Slowest relaxation of a stirred mixture of 4 species

N particles react by
A + B ⇌ 2B, k = 1 forward, 3 back
A + B ⇌ 2C, k = 1 forward, 3 back
A + C ⇌ 2C, k = 1 forward, 3 back
A + D ⇌ B + C, k = 1 forward, 6 back
A + D ⇌ C + D, k = 1 forward, 3 back
B + C ⇌ 2D, k = 4 forward, 1 back
B + D ⇌ C + D, k = 1 forward, 1 back
at rates k·nn′/N, or k·n(n − 1)/N for like reactants. Bound the master equation's least nonzero decay rate Δ, over all compositions, as N → ∞.

All bounds are rounded outwards (lower ones down, upper ones up). The percentage width comes from the printed bounds.

Write dp/dt = −Hp/N. Detailed balance holds at A:B:C:D = 3:1:1:2, so H is similar to a sum of positive terms hᵢⱼ, one for each pair of particles. Two particles: H = [[2,0,−6,−6], [0,1,0,−6], [−1,0,6,0], [−1,−1,0,12]] on AB,AC,BB,CC; H = [[2,−6,0,−3,0], [−1,10,0,0,−2], [0,0,1,−1,0], [−1,0,−1,4,0], [0,−4,0,0,2]] on AD,BC,BD,CD,DD; and H = 0 on any other pair. So a pair term has norm at most 13.083.

Upper bounds. The fractions obey a′ = −2ab − ac − 2ad + 3b² + 6bc + 6c² + 3cd, b′ = ad − 3b² − 10bc − bd + 3c² + cd + d², c′ = 2ab + ac + 2ad − 10bc + bd − 9c² − 4cd + d², d′ = −ad + 14bc − 2d². Near an equilibrium, linear observables are eigenfunctions up to an error of order 1/√N, so each nonzero eigenvalue x of the linearized dynamics is at least Δ. Among the species present, its matrix is minus the Jacobian. For absent species it is instead minus the rate matrix of one such particle in that background, which counts as lost when a reaction leaves two of them. For example, by composition A:B:C:D,
1:0:0:0 has [[0,0,0,0], [0,2,0,0], [0,0,1,0], [0,0,0,2]], x(x − 1)(x − 2)² = 0, so Δ ≤ 1.
3:1:1:2 has [[7,−6,−21,3], [−2,18,2,−7], [−7,2,33,−7], [2,−14,−14,11]]/7, x(49x³ − 483x² + 1224x − 628) = 0, so Δ ≤ 0.6858.

Lower bounds. H² sums products of pair terms that coincide (≥ 0), share one particle (T) or are disjoint (R ≥ 0). If T + tR ≥ κH for n particles and some fixed t, averaging over the n-subsets of N particles gives T + tR(n − 3)/(N − 3) ≥ κH(N − 2)/(n − 2). For large N the left side is at most H², so Δ ≥ κ/(n − 2).

Lower bounds on Δ as n grows. Knabe's version uses only the n-particle gap ε and the pair term's norm, and the other columns are κ/(n − 2):
n | largest matrix | gap ε of H ≥ | Knabe (ε − 13.083)/(n − 2) | t = 0 | t = 1 | t = 100 | seconds
3 | 19 | 0.3454 | none | fails (≈ −4.9) | fails (≈ −4.9) | fails (≈ −4.9) | 0.02
4 | 34 | 0.7683 | none | fails (≈ −2.9) | fails (≈ −2.5) | 0.186 | 0.03
5 | 55 | 1.199 | none | fails (≈ −2.1) | fails (≈ −1.6) | 0.516 | 0.03
7 | 119 | 2.083 | none | fails (≈ −1.3) | fails (≈ −0.70) | 0.640 | 0.06
10 | 285 | 3.618 | none | fails (≈ −0.75) | fails (≈ −0.18) | 0.672 | 0.3

So 0.672 ≤ Δ ≤ 0.6858, a width of 2.0% of the upper bound. A worst state (uncertified) at n = 10, t = 100 has mean composition 44:14:13:29%, against 43:14:14:29% for the best equilibrium above.